Ground state of 25 particles with the Riesz repulsion 1/r² on a spherical cap

25 identical classical particles lie on the part z ≥ −1/2 of the sphere ρ² + z² = 1 (ρ is the distance from the z axis). Each of the 300 pairs adds v = 1/r², with r the straight-line distance. Enclose the lowest energy E₀ over all configurations.

Bounds, including the cost of any other n, are rounded outwards (lower ones down, upper ones up) after allowing for numerical error, which can move even a round value. Gaps come from the printed bounds.

The tangent in r² at r = 1.44 gives v ≥ 0.9645 − 0.23257r² (rounded outwards). All points lie in a ball of squared radius 1, so Σ_pairs r² ≤ 625, and E₀ ≥ 143.9. A regular 25-gon at ρ = 1 has the distances 0.251, 0.497, 0.736, 0.964, 1.176, 1.369, 1.541, 1.689, 1.81, 1.902, 1.965, 1.996. Unrounded, they give v = 15.92, 4.042, 1.845, 1.077, 0.7236, 0.5335, 0.4211, 0.3507, 0.3054, 0.2764, 0.2591, 0.2510, so E₀ ≤ 651.

The best of 600 numerical descents (point group C3v), with its particles grouped by place on the meridian, and with distances and energies from the unrounded positions:
particles | ρ | z | azimuths φ (°) | nearest r | Σv within
1 | 0 | 1 | – | 0.732 | 0
6 | 0.68 to 0.69 | 0.72 to 0.73 | 40 100 160 220 280 340 | 0.67 to 0.69 | 18.4937
9 | 0.99 | 0.12 to 0.16 | 0 40 79 120 160 199 240 280 319 | 0.673 | 30.6115
9 | 0.866 | −0.5 | 19 60 100 139 180 220 259 300 340 | 0.589 | 40.0059
Pairs between rows add 10.9517 (1 with 2), 5.2706 (1 with 3), 3.0000 (1 with 4), 46.4632 (2 with 3), 22.0246 (2 with 4), 62.5280 (3 with 4). The total, verified and rounded up, gives E₀ ≤ 239.35.

Let K(x, x′) = Σ_m K_m(s, s′) cos m(φ − φ′), s being the place on the meridian. If each K_m is a positive semidefinite form in a few functions of s, then Σ_ij K, with i = j included, is a sum of squares. Subtracting it and sharing the one-body terms among the pairs gives E₀ ≥ 300 min [v − 2K(x, x′) + W(x) + W(x′)] with W = −K(x, x)/24. With functions adapted to the trial configuration above, a semidefinite program picks K at sampled positions, and the minimum is then bounded rigorously on small cells that cover all positions. Its dual, the relaxed optimum, is a pair distribution that no configuration need have. The table gives its (uncertified) particle count and mean z in zones cut midway between the rows above. Gaps are relative to 25a|v′(a)| = 110, with a = 0.673 the median nearest distance.
functions for m = 0, 1, … | relaxed optimum | lower bound | gap | seconds
4 2 2 1 | 0.06 at 0.96, 5.72 at 0.83, 7.53 at 0.21, 11.69 at −0.5 | 189.0 | 46% | 4.5
5 4 3 2 2 1 | 0.73 at 0.99, 6.96 at 0.69, 6.26 at 0.18, 11.05 at −0.5 | 220.3 | 17% | 5.1
7 6 5 4 4 3 2 1 | 0.75 at 0.99, 6.07 at 0.72, 8.79 at 0.17, 9.39 at −0.5 | 237.06 | 2.1% | 6.2
10 8 7 7 6 6 5 4 3 3 2 1 | 1.04 at 0.99, 6.18 at 0.71, 8.92 at 0.14, 8.86 at −0.5 | 239.03 | 0.29% | 18
12 11 10 9 9 8 7 7 6 5 5 4 3 2 1 | 1 at 1, 6.11 at 0.72, 8.96 at 0.14, 8.93 at −0.5 | 239.15 | 0.18% | 48

A harmonic costs nothing on a thin ring where its own sum vanishes. On the trial's first row of 9, the unrounded angles give Σ_ij cos m(φ − φ′) = 0, 0, 0.01, 0, 0, 0.04, 0, 0, 80.84, 0, 0, 0.15, 0, 0 for m = 1 to 14. Most of the best kernel's gap of 0.20 is lost in passing from sampled positions to whole cells.

The number n of particles with z > cos(π/8) ≈ 0.924 is 1 in the trial and 1 in the best kernel's relaxed optimum. Once n is fixed, pairs with two, one or no particles there can have separate minima. For n = 1 a new kernel gives 24 × 0.7973 + 276 × 0.79716 ≥ 239.15. One more kernel is made for n = 0 and one for n = 2 to 25 together (103 s in all), and each n takes the best bound from any kernel, the earlier ones included:
n | E, at least
0 | 239.81
1 | 239.15
2 | 239.52
3 | 239.99
4 to 25 | 240.45
Every ground state thus has n = 1, and any other n costs at least 0.17 more. In all, 239.15 ≤ E₀ ≤ 239.35, a gap of 0.18% against the tangent's 87%.